Rydberg blockade on a king's graph with vacancies (16 atoms), at detuning Δ = 6

16 atoms sit on a square grid of spacing 1 (dots are empty):
  1  .  2  3  4
  5  6  7  .  8
  9 10  .  . 11
 12 13 14 15 16
A radius of 1.6 blockades 29 pairs. No such pair may be doubly excited. In units of half the Rabi frequency, H = −Σ σˣᵢ − Δk on the allowed configurations, where k counts excited atoms and Δ = 6. Bound the lowest energy E₀.

Bounds, including those on Hψ/ψ, ⟨k⟩ and the cliques' levels, are rounded outwards (lower ones down, upper ones up). Widths come from the printed bounds.

Keeping the blockade only inside the cliques {1,5,6}, {2,7}, {3,4,8}, {9,10,12,13}, {11,15,16}, {14} enlarges the space, which can only lower the energy. Each clique is then a superatom whose drive grows as √size, with lowest level −(6 + √(36 + 4×4))/2 > −6.606, −(6 + √(36 + 4×3))/2 > −6.465, −(6 + √(36 + 4×2))/2 > −6.317 and −(6 + √(36 + 4×1))/2 > −6.163, so E₀ ≥ −6.606 − 3×6.465 − 6.317 − 6.163 = −38.481.

Off-diagonal elements are ≤ 0, so E₀ ≥ min Hψ/ψ for any ψ > 0 (Barta). The N(k) configurations with k excitations leave at most F(k) atoms free to be excited. Take ψ = 2.4ᵏ. Then Hψ/ψ (last column) is lowest for an excited set that leaves the most free:
k | N | such a set | its free atoms | F | −k/2.4 − 6k − 2.4F ≥
0 | 1 | {} | {1…16} | 16 | −38.4
1 | 16 | {1} | {2,3,4,7…16} | 13 | −37.62
2 | 91 | {1,2} | {4,8…16} | 10 | −36.84
3 | 230 | {1,2,4} | {9…16} | 8 | −38.45
4 | 263 | {1,2,4,11} | {9,10,12,13,14} | 5 | −37.67
5 | 123 | {1,2,4,9,14} | {11,16} | 2 | −36.89
6 | 18 | {1,2,4,9,11,14} | {} | 0 | −38.5
So this ψ gives E₀ ≥ −38.50. From above, ψ = 6.6ᵏ weights the rows by N×43.56ᵏ, mostly k = 5 (13.5%) and k = 6 (85.9%). The unrounded weights give ⟨k⟩ ≥ 5.8516, so E₀ ≤ −(6 + 2/6.6)⟨k⟩ ≤ −36.88.

Now let ψ be any function of k. Barta gives E₀ ≥ −38.01 if every ratio r(k) = ψ(k+1)/ψ(k) has F(k)r(k) ≤ 38.01 − 6k − k/r(k−1). Rounding each down:
  r(0) = 38.01/16 → 2.375
  r(1) = (38.01 − 6 − 1/2.375)/13 → 2.429
  r(2) = (38.01 − 12 − 2/2.429)/10 → 2.518
  r(3) = (38.01 − 18 − 3/2.518)/8 → 2.352
  r(4) = (38.01 − 24 − 4/2.352)/5 → 2.461
  r(5) = (38.01 − 30 − 5/2.461)/2 → 2.989
and finally 38.01 − 36 − 6/2.989 ≈ 0.0026 ≥ 0. This is a tridiagonal eigenproblem with squared off-diagonals (k+1)F(k) = 16, 26, 30, 32, 25, 12. Rayleigh's upper bound replaces F(k) by its mean (k+1)N(k+1)/N(k), giving 16, 2²×91/16 ≈ 22.8, 3²×230/91 ≈ 22.7, 4²×263/230 ≈ 18.3, 5²×123/263 ≈ 11.7, 6²×18/123 ≈ 5.27.

Barta's and Rayleigh's bounds, each optimized separately, with parameters counted after symmetry and widths relative to the 1.5689 that driving provably gains below −36:
  ψ(k), from the two tridiagonal eigenvalues (6 parameters): [−38.0079, −36.8918], 71%
  a factor per excited atom (16 parameters, 0.1 s): [−37.7988, −37.5344], 17%
  × a function of k (21 parameters, 0.1 s): [−37.7573, −37.5345], 14%
  × a factor per free atom (33 parameters, 0.4 s): [−37.5788, −37.5678], 0.70%
  × pair factors at distance 2 in the blockade graph (57 parameters, 1 s): [−37.5778, −37.5679], 0.63%
  eigenvector (all 742 configurations): [−37.5690, −37.5689]

Eigenvectors also give E₀ ≥ −36.1315 at Δ = 5.75 and −39.0109 at 6.25. By concavity in Δ, the ground state's ⟨k⟩ lies between 4(37.5689 − 36.1315) = 5.7496 and 4(39.0109 − 37.5689) = 5.768. So a measurement finds one of the 18 maximum independent sets with probability ≥ ⟨k⟩ − 5 ≥ 0.7496 (numerically 0.78).